Stability against breakup of charges (+3, −4, +3, −2) of masses (3, 3, 1.5, 1) in a plane

Four point charges move in a continuous plane, with H = Σ pᵢ²/2mᵢ + Σᵢ<ⱼ qᵢqⱼ/rᵢⱼ and ħ = 1. Particles 1 to 4 have charges +3, −4, +3, −2 and masses 3, 3, 1.5, 1. E is the bottom of the spectrum, at zero total momentum. Labels such as 12 name groups of particles. Is there a bound state, and by how much?

All bounds are rounded outwards (lower ones down, upper ones up). Percentages come from the printed numbers and, except the first trial function's, are rounded down.

By the HVZ theorem the continuum starts at the lowest breakup into two fragments. A trial energy proves binding only against lower bounds on those. A fragment with no attraction counts as 0, and a pair with attraction −g/r and ν = 1/mᵢ + 1/mⱼ has −2g²/ν. Triples are bounded below by a verified local energy (Barta) or by their pairs. Upper bounds come from Gaussians or from their own breakups. Rounded outwards:
12: g = 12, ν = 2/3, energy −432
14: g = 6, ν = 4/3, energy −54
23: g = 12, ν = 1, energy −288
34: g = 6, ν = 5/3, energy −43.2
123: [−483.88, −481.06], at least 11% below its pair 12
124: [−432.77, −432.00], not shown to be below its pair 12
134: [−54.09, −54.00], not shown to be below its pair 14
234: [−288.45, −288.00], not shown to be below its pair 23

The breakups are:
fragments | their charges | energy
123 + 4 | +2, −2 | [−483.88, −481.06]
12 + 34 | −1, +1 | −475.2
124 + 3 | −3, +3 | [−432.77, −432.00]
14 + 23 | +1, −1 | −342
234 + 1 | −3, +3 | [−288.45, −288.00]
134 + 2 | +4, −4 | [−54.09, −54.00]
13 + 24 | +6, −6 | 0
The lowest is 123 + 4. If the lowest breakup has oppositely charged fragments, their 1/r tail binds them. Here every breakup is of that type. So the system is bound whatever a trial function gives.

A first trial function is exp(−Σ aᵢⱼrᵢⱼ²), with a₁₂ = 510, a₁₄ = 2.1, a₂₃ = 6.0, a₃₄ = 18 and the rest zero. Its kinetic energy is Σaν ≈ (510 × 2/3 + 2.1 × 4/3 + 6.0 × 1 + 18 × 5/3) ≈ 379. Each ⟨1/r⟩ is √(2π/Ω), where Ω is the pair's resistance in a network of conductances aᵢⱼ: Ω₁₂ = 0.001955, Ω₁₃ = 0.1280, Ω₁₄ = 0.1524, Ω₂₃ = 0.1270, Ω₂₄ = 0.1517, Ω₃₄ = 0.05115. The potential energy is −12 × 56.69 + 9 × 7.006 − 6 × 6.421 − 12 × 7.034 + 8 × 6.436 − 6 × 11.08 ≈ −755. The total, about −376, is 22% short of −483.88.

Sums of such Gaussians, with every aᵢⱼ locally optimized as a random search adds terms, under a growing cap on their widths, give in ball arithmetic the upper bounds U. Margins are relative, and rounded down.
Gaussians | U | margin below −483.88 | below −481.06 (no proof) | seconds
1 | −376 | −22.3% | −21.9% | 0.02
3 | −463 | −4.32% | −3.76% | 0.08
8 | −495 | 2.29% | 2.89% | 0.3
20 | −506.24 | 4.62% | 5.23% | 0.9
60 | −509.43 | 5.28% | 5.89% | 2.3
200 | −509.81 | 5.35% | 5.97% | 9.9

U first passes −483.88 with eight Gaussians. The system is bound, by at least 25.9. A separate splitting of H into triples gives E ≥ −533.2, so the binding energy is at most 52.2.

In the last trial state (⟨1/r⟩ is rounded so as to raise the energy, and ⟨r⟩ is uncertified):
pairs | qᵢqⱼ | ⟨1/r⟩ | ⟨r⟩ | ⟨r⟩ of the pair alone
12 | −12 | 66.363 | 0.0315 | 0.0278
13 | +9 | 19.350 | 0.0884 | –
14 | −6 | 11.113 | 0.162 | 0.111
23 | −12 | 27.993 | 0.0807 | 0.0417
24 | +8 | 10.250 | 0.163 | –
34 | −6 | 12.801 | 0.154 | 0.139